One electron on the bare nuclei of C₅H₄O₂ (SMILES C#C/C=C/C(=O)O)

The 11 nuclei of C₅H₄O₂ are fixed by this idealized Z-matrix, in bohr and degrees:
C1
C2 C1 2.25
C3 C2 2.7 C1 180
C4 C3 2.55 C2 121
C5 C4 2.75 C3 120 C2 180
O6 C5 2.3 C4 128 C3 0
O7 C5 2.55 C4 110 C3 180
H8 C1 2 C2 180
H9 C3 2.05 C2 118 C4 180
H10 C4 2.05 C3 123 C2 0
H11 O7 1.85 C5 104 C4 180
One nonrelativistic electron in ℝ³ has H = −½Δ − Σ Zᵢ/rᵢ in atomic units. We enclose the deepest levels of this ion, C₅H₄O₂⁴⁹⁺.

Bounds are rounded outwards (lower ones down, upper ones up). Percentages come from the printed numbers.

Near a nucleus Z, the other 10 attract by Φ + U₁ + U₂ + …, where the multipole Uₗ has the angular mean square (Mₗrˡ)²/(2l+1), so M₁ is the field. Its 1s level should be near e = −Z²/2 − Φ. Distances are shown rounded, but all sums use them unrounded.
C1: Φ = 6/2.25 + 6/4.95 + 6/6.63 + 6/9.26 + 8/10.4 + 8/10.9 + 1/2 + 1/6.18 + 1/6.71 + 1/12.5 ≈ 7.824, so e ≈ −25.824. The fields, 1.2 from C2, 0.25 from H8, 0.24 from C3, 0.14 from C4 and 6 more, combine to M₁ = 1.56; M₂ = 0.743 and M₃ = 0.186.
C2: Φ = 6/2.25 + 6/2.7 + 6/4.57 + 6/7.09 + 8/8.15 + 8/8.91 + 1/4.25 + 1/4.09 + 1/5.09 + 1/10.4 ≈ 9.699, so e ≈ −27.699. The fields, 1.2 from C1, 0.82 from C3, 0.29 from C4, 0.12 from O6 and 6 more, combine to M₁ = 0.338; M₂ = 0.936 and M₃ = 0.115.
C3: Φ = 6/4.95 + 6/2.7 + 6/2.55 + 6/4.59 + 8/5.46 + 8/6.72 + 1/6.95 + 1/2.05 + 1/4.05 + 1/8.05 ≈ 10.754, so e ≈ −28.754. The fields, 0.92 from C4, 0.82 from C2, 0.28 from C5, 0.27 from O6 and 6 more, combine to M₁ = 0.932; M₂ = 0.588 and M₃ = 0.255.
C4: Φ = 6/6.63 + 6/4.57 + 6/2.55 + 6/2.75 + 8/4.54 + 8/4.34 + 1/8.55 + 1/4.01 + 1/2.05 + 1/5.89 ≈ 11.379, so e ≈ −29.379. The fields, 0.92 from C3, 0.79 from C5, 0.42 from O7, 0.39 from O6 and 6 more, combine to M₁ = 0.940; M₂ = 0.615 and M₃ = 0.246.
C5: Φ = 6/9.26 + 6/7.09 + 6/4.59 + 6/2.75 + 8/2.3 + 8/2.55 + 1/11.2 + 1/5.02 + 1/4.11 + 1/3.49 ≈ 12.416, so e ≈ −30.416. The fields, 1.5 from O6, 1.2 from O7, 0.79 from C4, 0.28 from C3 and 6 more, combine to M₁ = 0.212; M₂ = 0.822 and M₃ = 0.464.
O6: Φ = 6/10.4 + 6/8.15 + 6/5.46 + 6/4.54 + 6/2.3 + 8/4.24 + 1/12.4 + 1/4.96 + 1/6.26 + 1/4.22 ≈ 8.906, so e ≈ −40.906. The fields, 1.1 from C5, 0.44 from O7, 0.29 from C4, 0.20 from C3 and 6 more, combine to M₁ = 2.05; M₂ = 0.603 and M₃ = 0.224.
O7: Φ = 6/10.9 + 6/8.91 + 6/6.72 + 6/4.34 + 6/2.55 + 8/4.24 + 1/12.8 + 1/7.49 + 1/4.59 + 1/1.85 ≈ 8.706, so e ≈ −40.706. The fields, 0.92 from C5, 0.44 from O6, 0.32 from C4, 0.29 from H11 and 6 more, combine to M₁ = 1.76; M₂ = 0.468 and M₃ = 0.195.

Cutting space into disjoint balls and their exterior, with Neumann conditions, lowers every level. For a nucleus alone in a ball of radius d, the slopes of hydrogen's regular s and p solutions at Zd give floors, in units of Z²: O (d = 0.9) has its first two levels above −0.501×64 and −0.167×64; C (d = 0.8) has its first two levels above −0.509×36 and −0.193×36; H (d = 0.6) has no level under −2.557. In C5's ball the others attract by at most Σ Z/(distance − 0.8) ≈ 6/8.46 + 6/6.29 + 6/3.79 + 6/1.95 + 8/1.5 + 8/1.75 + 1/10.4 + 1/4.22 + 1/3.31 + 1/2.69, which rounds up to 17.3. The exterior's potential is harmonic, so it is lowest on some ball's surface. For each ball, here are that attraction, the floors under its first two levels, and the floor under the potential on its surface.
ball | others | first | second | surface
C1 | 10.3 | −28.7 | −17.3 | −17.8
C2 | 12.9 | −31.3 | −19.9 | −20.4
C3 | 14.1 | −32.5 | −21.1 | −21.6
C4 | 15.0 | −33.4 | −22.0 | −22.5
C5 | 17.3 | −35.7 | −24.3 | −24.8
O6 | 12.0 | −44.1 | −22.7 | −20.9
O7 | 11.8 | −43.9 | −22.5 | −20.7
H11 (the worst H) | 14.2 | −16.8 | – | −15.9
So at most 7 levels lie under ρ = −24.8, set by C5's surface, and the ground energy is at least −44.1, against −1250 for the united atom.

With that count, Temple's lower bound lies about σ²/(−24.8 − e) under the energy of a trial function with variance σ². A plain 1s has σ² ≈ M₁²/Z² + 9M₂²/2Z⁴ + 45M₃²/Z⁶. The factor 1 + Σ Uₗ(1/(lZ²) + r/((l+1)Z)), over l ≤ L, cancels those multipoles and gains about 9M₁²/4Z⁴ + 15M₂²/2Z⁶ + 525M₃²/8Z⁸.
C1: σ² ≈ 1.56²/36 + 0.743²/288 + 0.186²/1037 ≈ 0.070, and with every remainder bounded it is at most 0.071, costing 0.071/1.02 = 0.070. Polarizing gains 0.0042 + 8.9×10⁻⁵ + 1.4×10⁻⁶, and leaves σ² ≤ 0.0030, 0.00032, 0.00025 for L = 1, 2, 3.
C2: σ² ≈ 0.338²/36 + 0.936²/288 + 0.115²/1037 ≈ 0.0062, and with every remainder bounded it is at most 0.0064, costing 0.0064/2.90 = 0.0022. Polarizing gains 0.00020 + 0.00014 + 5.2×10⁻⁷, and leaves σ² ≤ 0.0032, 4.2×10⁻⁵, 3.1×10⁻⁵ for L = 1, 2, 3.
C3: σ² ≈ 0.932²/36 + 0.588²/288 + 0.255²/1037 ≈ 0.025, and with every remainder bounded it is at most 0.026, costing 0.026/3.95 = 0.0066. Polarizing gains 0.0015 + 5.6×10⁻⁵ + 2.5×10⁻⁶, and leaves σ² ≤ 0.0015, 0.00012, 3.6×10⁻⁵ for L = 1, 2, 3.
C4: σ² ≈ 0.940²/36 + 0.615²/288 + 0.246²/1037 ≈ 0.026, and with every remainder bounded it is at most 0.027, costing 0.027/4.58 = 0.0059. Polarizing gains 0.0015 + 6.1×10⁻⁵ + 2.4×10⁻⁶, and leaves σ² ≤ 0.0015, 0.00012, 3.2×10⁻⁵ for L = 1, 2, 3.
C5: σ² ≈ 0.212²/36 + 0.822²/288 + 0.464²/1037 ≈ 0.0038, and with every remainder bounded it is at most 0.0040, costing 0.0040/5.62 = 0.00071. Polarizing gains 7.8×10⁻⁵ + 0.00011 + 8.4×10⁻⁶, and leaves σ² ≤ 0.0028, 0.00029, 3.1×10⁻⁵ for L = 1, 2, 3.
O6: σ² ≈ 2.05²/64 + 0.603²/910 + 0.224²/5825 ≈ 0.066, and with every remainder bounded it is at most 0.066, costing 0.066/16.1 = 0.0041. Polarizing gains 0.0023 + 1.0×10⁻⁵ + 2.0×10⁻⁷, and leaves σ² ≤ 0.00062, 5.6×10⁻⁵, 4.3×10⁻⁵ for L = 1, 2, 3.
O7: σ² ≈ 1.76²/64 + 0.468²/910 + 0.195²/5825 ≈ 0.049, and with every remainder bounded it is at most 0.049, costing 0.049/15.9 = 0.0031. Polarizing gains 0.0017 + 6.3×10⁻⁶ + 1.5×10⁻⁷, and leaves σ² ≤ 0.00036, 3.3×10⁻⁵, 2.4×10⁻⁵ for L = 1, 2, 3.

Lehmann's method treats the 7 functions together: if (H−λ)(H−ρ) is negative on the span of m of them, m levels lie between λ and ρ. Terms between sites are bounded by Cauchy–Schwarz. This and Ritz's upper bounds take 1.0 s of interval arithmetic. The table has each level's enclosure without polarization, its widths before rounding as L grows, and the best enclosure.
level | near | L=0 | widths at L=1, 2, 3 | best | width/Φ
1 | O6 | [−40.9104, −40.9062] | 4×10⁻⁵, 3×10⁻⁶, 2×10⁻⁶ | [−40.908553, −40.908550] | 3×10⁻⁵%
2 | O7 | [−40.7094, −40.7062] | 2×10⁻⁵, 2×10⁻⁶, 1×10⁻⁶ | [−40.707977, −40.707974] | 3×10⁻⁵%
3 | C5 | [−30.41655, −30.41583] | 0.0005, 5×10⁻⁵, 8×10⁻⁶ | [−30.416037, −30.416028] | 7×10⁻⁵%
4 | C4 | [−29.3847, −29.3789] | 0.0003, 3×10⁻⁵, 8×10⁻⁶ | [−29.380552, −29.380542] | 9×10⁻⁵%
5 | C3 | [−28.7601, −28.7535] | 0.0004, 3×10⁻⁵, 1×10⁻⁵ | [−28.75515, −28.75513] | 0.0002%
6 | C2 | [−27.7016, −27.6993] | 0.001, 2×10⁻⁵, 1×10⁻⁵ | [−27.69974, −27.69972] | 0.0002%
7 | C1 | [−25.894, −25.824] | 0.003, 0.0003, 0.0002 | [−25.8289, −25.8286] | 0.004%

The O levels spread over at least 0.200, from O6 up to O7. The C levels spread over at least 4.58, from C5 up to C1. To more digits C1's e is in [−25.8242490, −25.8242489], so level 7 lies between 0.00435 and 0.00466 below it. The balls' −44.1 was 7.8% too low.